Counting the bound states of the Morse potential

In the continuum in three dimensions, H = −∇² + V(r) (ħ = 1, mass ½), with V(r) = 80(12e^(−2r) − 2e^(−r)). For E = 0 and −3, limit the number N(ℓ) of levels below E with angular momentum ℓ, and the total Σ(2ℓ + 1)N(ℓ).

Limits and their constants are rounded outwards to the digits shown (lower ones down, upper ones up), before being turned into whole counts. The tables' limits and the percentages come from the printed numbers.

In t = ln r, N(ℓ) counts the levels of −d²/dt² − q below −λ², where λ = ℓ + ½ and q = r²(E − V). At E = 0, q = 160r²(1 − 6e^(−r))e^(−r), which peaks at r ≈ 3.1 and vanishes at 1.79. As q ≤ 50.56 ≤ 7.5², only ℓ ≤ 6 can count (Hardy). Each nodal interval needs its own share of ∫q₊^p dt, where q₊ = max(q, 0) (Bargmann for p = 1, otherwise Glaser–Martin–Grosse–Thirring):
∫q₊ dt ≈ 43.890, times 1/2, gives N ≤ 21.95/λ
∫q₊² dt ≈ 1645.9, times 3/16, gives N ≤ 308.7/λ³
∫q₊⁴ dt ≈ 3057200, times 945/8192, gives N ≤ 352700/λ⁷
Solvable wells in t, with y ∝ r^b, give both limits. Morse's c + A(2y − y²) has ⌈(√A − √(λ² − c))/|b| − ½⌉ levels. Pöschl and Teller's c + Ay/(1 + y)² has ⌈(√(A + b²/4) − 2√(λ² − c))/b − ½⌉ levels. A negative count means none. Interval arithmetic proves:
(a) Aimed at ℓ = 4, y = (r/3.1)⁻¹ allows q ≥ −119.96 + 170(2y − y²), so N ≥ ⌈12.538 − √(λ² + 119.96)⌉.
(b) Aimed at ℓ = 0, y = (r/2.8)⁻² allows q ≥ −9.06 + 54(2y − y²), so N ≥ ⌈3.174 − √(λ² + 9.06)/2⌉.
(c) Aimed at ℓ = 0, y = (r/3.2)⁴ allows q ≤ 212y/(1 + y)², so N ≤ ⌈3.175 − λ/2⌉.
The table has the three integral limits that depend on λ, which are to be rounded down, and the lettered ones, which are to be rounded up. Then come the range that all the limits prove, and the true N from a validated node count.
ℓ | p=1 | p=2 | p=4 | (a) | (b) | (c) | proved | N
0 | 43.9 | 2470 | 45200000 | 1.57 | 1.64 | 2.93 | 2–3 | 3
1 | 14.7 | 91.5 | 20700 | 1.48 | 1.49 | 2.43 | 2–3 | 2
2 | 8.78 | 19.8 | 578 | 1.30 | 1.21 | 1.93 | 2 | 2
3 | 6.28 | 7.20 | 54.9 | 1.03 | 0.86 | 1.43 | 2 | 2
4 | 4.88 | 3.39 | 9.44 | 0.69 | 0.46 | 0.93 | 1 | 1
5 | 3.991 | 1.86 | 2.32 | 0.28 | 0.03 | 0.43 | 1 | 1
6 | 3.38 | 1.13 | 0.72 | −0.20 | −0.41 | −0.07 | 0 | 0
The total, 53, is bracketed by 2 + 6 + 10 + 14 + 9 + 11 = 52 and 3 + 9 + 10 + 14 + 9 + 11 = 56. For ℓ ≤ 6, Bargmann alone allows 275, and all the integrals 205. Numerically, as λ rises from ½, N drops at λ ≈ 0.90, 4.03 and 6.19. These have Σλ ≈ 11.12 and Σλ³ ≈ 303.4, which are 51% and 98% of their Lieb–Thirring limits, 21.95 and 308.7.

At E = −3, q = r²(−3 + 160e^(−r) − 960e^(−2r)), which peaks at r ≈ 2.8 and vanishes at 1.93 and 3.84. As q ≤ 25 ≤ 5.5², only ℓ ≤ 4 can count. The integrals are about 11.2585, 223.49 and 105690, so N ≤ 5.630/λ, 41.91/λ³ and 12200/λ⁷.
(a) Aimed at ℓ = 0, y = (r/2.8)² allows q ≥ −105.2 + 130(2y − y²), so N ≥ ⌈5.200 − √(λ² + 105.2)/2⌉.
(b) Aimed at ℓ = 3, y = (r/2.8)⁶ allows q ≤ 0.6 + 100y/(1 + y)², so N ≤ ⌈1.241 − √(λ² − 0.6)/3⌉ for λ² > 0.6.
(c) Aimed at ℓ = 0, y = (r/2.7)⁸ allows q ≤ 128y/(1 + y)², so N ≤ ⌈1.000 − λ/4⌉.
ℓ | p=1 | p=2 | p=4 | (a) | (b) | (c) | proved | N
0 | 11.3 | 336 | 1570000 | 0.06 | none | 0.88 | 1 | 1
1 | 3.76 | 12.5 | 715 | 0.01 | 0.82 | 0.63 | 1 | 1
2 | 2.26 | 2.69 | 19.99 | −0.08 | 0.45 | 0.38 | 0–1 | 1
3 | 1.61 | 0.98 | 1.90 | −0.22 | 0.11 | 0.13 | 0 | 0
4 | 1.26 | 0.46 | 0.33 | −0.41 | −0.23 | −0.12 | 0 | 0
The total, 9, is bracketed by 1 + 3 = 4 and 1 + 3 + 5 = 9.